Solvable potentials from below for a three-term power-law potential in three dimensions

(a) A particle in three dimensions has H = −∇² + V with V = 4r² − r − 4/r (ħ²/2m = 1). E₀ < E₁ < … are its levels with angular momentum ℓ = 3. Bound the first levels from below, each by its own solvable potential, and enclose the spacing E₁ − E₀.
(b) As in (a), with V = 4r² − r − 6/r.

Bounds are rounded outwards (lower ones down, upper ones up). Percentages and bounds on E₁ − E₀ come from the rounded numbers as printed.

(a) Writing ψ = r³Yf(r), with Y a spherical harmonic, makes f a radial function in 9 dimensions, with ∇²f = f″ + 8f′/r and weight r⁸.

By the min–max principle, V ≥ V₀ + C everywhere puts each level at least C above the matching level of V₀. The best V₀ can differ for each n.

Level n = 0. The isotonic potential V₀ = 38809r²/10000 − 18171/(10000r²) has levels eₙ = (197/100)(4n + 423/50). Since
  r²(V − V₀ + 621/200) = 1191r⁴/10000 − r³ + 621r²/200 − 4r + 18171/10000 = (r − 3)²[(1191/10000)(r − 1427/1191)² + 833/615350] + (8624/58125)(r − 75/56)² ≥ 0
min–max gives E₀ ≥ 83331/5000 − 621/200 = 33903/2500.

Level n = 1. The Coulomb potential V₀ = −32/r has levels eₙ = −256/(n + 4)². Since
  r(V − V₀ − 26) = 4r³ − r² − 26r + 28 = (r − 3/2)²(4r + 7) + 4(r − 7/4)² ≥ 0
min–max gives E₁ ≥ −256/25 + 26 = 394/25.

Level n = 2. The Coulomb potential V₀ = −40/r has levels eₙ = −400/(n + 4)². Since
  r(V − V₀ − 31) = 4r³ − r² − 31r + 36 = 4r(r − 7/4)² + 13(r − 173/104)² + 23/832 ≥ 0
min–max gives E₂ ≥ −100/9 + 31 = 179/9.

Upper bounds. The eigenvalues of H on any two-dimensional subspace, its Ritz values, lie above E₀ and E₁ in turn. Take φ = r⁴ e^(−6r) and the orthogonal χ = (r − 17/12)φ. Matrix elements are taken as (g, Hh) = ∫(g′h′ + Vgh). Averaging over the normalized φ², ⟨rⁿ⁺¹⟩/⟨rⁿ⟩ = (n + 17)/12, so ⟨1/r²⟩ = 3/5, ⟨1/r⟩ = 3/4, ⟨r⟩ = 17/12, ⟨r²⟩ = 17/8, ⟨r³⟩ = 323/96 and ⟨r⁴⟩ = 1615/288. Then
  (φ, Hφ) = ⟨4r² − r + 36 − 52/r + 16/r²⟩ = 17/2 − 17/12 + 36 − 39 + 48/5 = 821/60
  (φ, Hχ) = ⟨4r³ − 20r²/3 + 449r/12 − 109 + 281/(3r) − 68/(3r²)⟩ = 323/24 − 85/6 + 7633/144 − 109 + 281/4 − 68/5 = −37/720
  (χ, Hχ) = ⟨4r⁴ − 37r³/3 + 1687r²/36 − 24193r/144 + 3139/12 − 5797/(36r) + 289/(9r²)⟩ = 1615/72 − 11951/288 + 28679/288 − 411281/1728 + 3139/12 − 5797/48 + 289/15 = 22319/8640
  ‖χ‖² = ⟨r² − 17r/6 + 289/144⟩ = 17/8 − 289/72 + 289/144 = 17/144
The Ritz values solve (E − 821/60)(E − 22319/1020) = 1369/61200, so E₀ ≤ 3023/170 − √((4181/1020)² + 1369/61200) < 13.69 and E₁ ≤ 3023/170 + √((4181/1020)² + 1369/61200) < 21.89.

So 13.56 ≤ E₀ ≤ 13.69 and 15.76 ≤ E₁ ≤ 21.89, which gives 2.07 ≤ E₁ − E₀ ≤ 8.33. Numerically (not certified) the levels are 13.601, 21.526 and 29.443, so the lower bounds 13.56, 15.76 and 19.88 miss by 0.52%, 73% and 121% of the first spacing.

(b) Level n = 0. The isotonic potential V₀ = 6241r²/1600 − 4959/(1600r²) has levels eₙ = (79/40)(4n + 161/20). Since
  r²(V − V₀ + 157/40) = 159r⁴/1600 − r³ + 157r²/40 − 6r + 4959/1600 = (r − 4/3)²[(159/1600)(r − 196/53)² + 153/424] + (272/3975)(r − 25/32)² ≥ 0
min–max gives E₀ ≥ 12719/800 − 157/40 = 9579/800.

Level n = 1. The isotonic potential V₀ = 6241r²/1600 − 1179/(400r²) has levels eₙ = (79/40)(4n + 81/10). Since
  r²(V − V₀ + 201/50) = 159r⁴/1600 − r³ + 201r²/50 − 6r + 1179/400 = (159/1600)(r² − 800r/159 + 14/3)² + (80/141)(r − 47/40)² + 9367r²/996400 ≥ 0
min–max gives E₁ ≥ 9559/400 − 201/50 = 7951/400.

Level n = 2. The isotonic potential V₀ = 9801r²/2500 − 1804/(625r²) has levels eₙ = (99/50)(4n + 203/25). Since
  r²(V − V₀ + 41/10) = 199r⁴/2500 − r³ + 41r²/10 − 6r + 1804/625 = (199/2500)(r² − 1250r/199 + 6)² + 1019r²/248750 + 13/625 ≥ 0
min–max gives E₂ ≥ 39897/1250 − 41/10 = 17386/625.

Upper bounds. Take φ = r⁴ e^(−6r) and the orthogonal χ = (r − 17/12)φ. Averaging over the normalized φ², ⟨rⁿ⁺¹⟩/⟨rⁿ⟩ = (n + 17)/12, so ⟨1/r²⟩ = 3/5, ⟨1/r⟩ = 3/4, ⟨r⟩ = 17/12, ⟨r²⟩ = 17/8, ⟨r³⟩ = 323/96 and ⟨r⁴⟩ = 1615/288. Then
  (φ, Hφ) = ⟨4r² − r + 36 − 54/r + 16/r²⟩ = 17/2 − 17/12 + 36 − 81/2 + 48/5 = 731/60
  (φ, Hχ) = ⟨4r³ − 20r²/3 + 449r/12 − 111 + 193/(2r) − 68/(3r²)⟩ = 323/24 − 85/6 + 7633/144 − 111 + 579/8 − 68/5 = 53/720
  (χ, Hχ) = ⟨4r⁴ − 37r³/3 + 1687r²/36 − 24481r/144 + 1069/4 − 3961/(24r) + 289/(9r²)⟩ = 1615/72 − 11951/288 + 28679/288 − 416177/1728 + 1069/4 − 3961/32 + 289/15 = 20789/8640
  ‖χ‖² = ⟨r² − 17r/6 + 289/144⟩ = 17/8 − 289/72 + 289/144 = 17/144
The Ritz values solve (E − 731/60)(E − 20789/1020) = 2809/61200, so E₀ ≤ 1384/85 − √((4181/1020)² + 2809/61200) < 12.18 and E₁ ≤ 1384/85 + √((4181/1020)² + 2809/61200) < 20.39.

So 11.97 ≤ E₀ ≤ 12.18 and 19.87 ≤ E₁ ≤ 20.39, which gives 7.69 ≤ E₁ − E₀ ≤ 8.42. Numerically (not certified) the levels are 12.083, 20.108 and 28.100, so the lower bounds 11.97, 19.87 and 27.81 miss by 1.4%, 3.0% and 3.6% of the first spacing.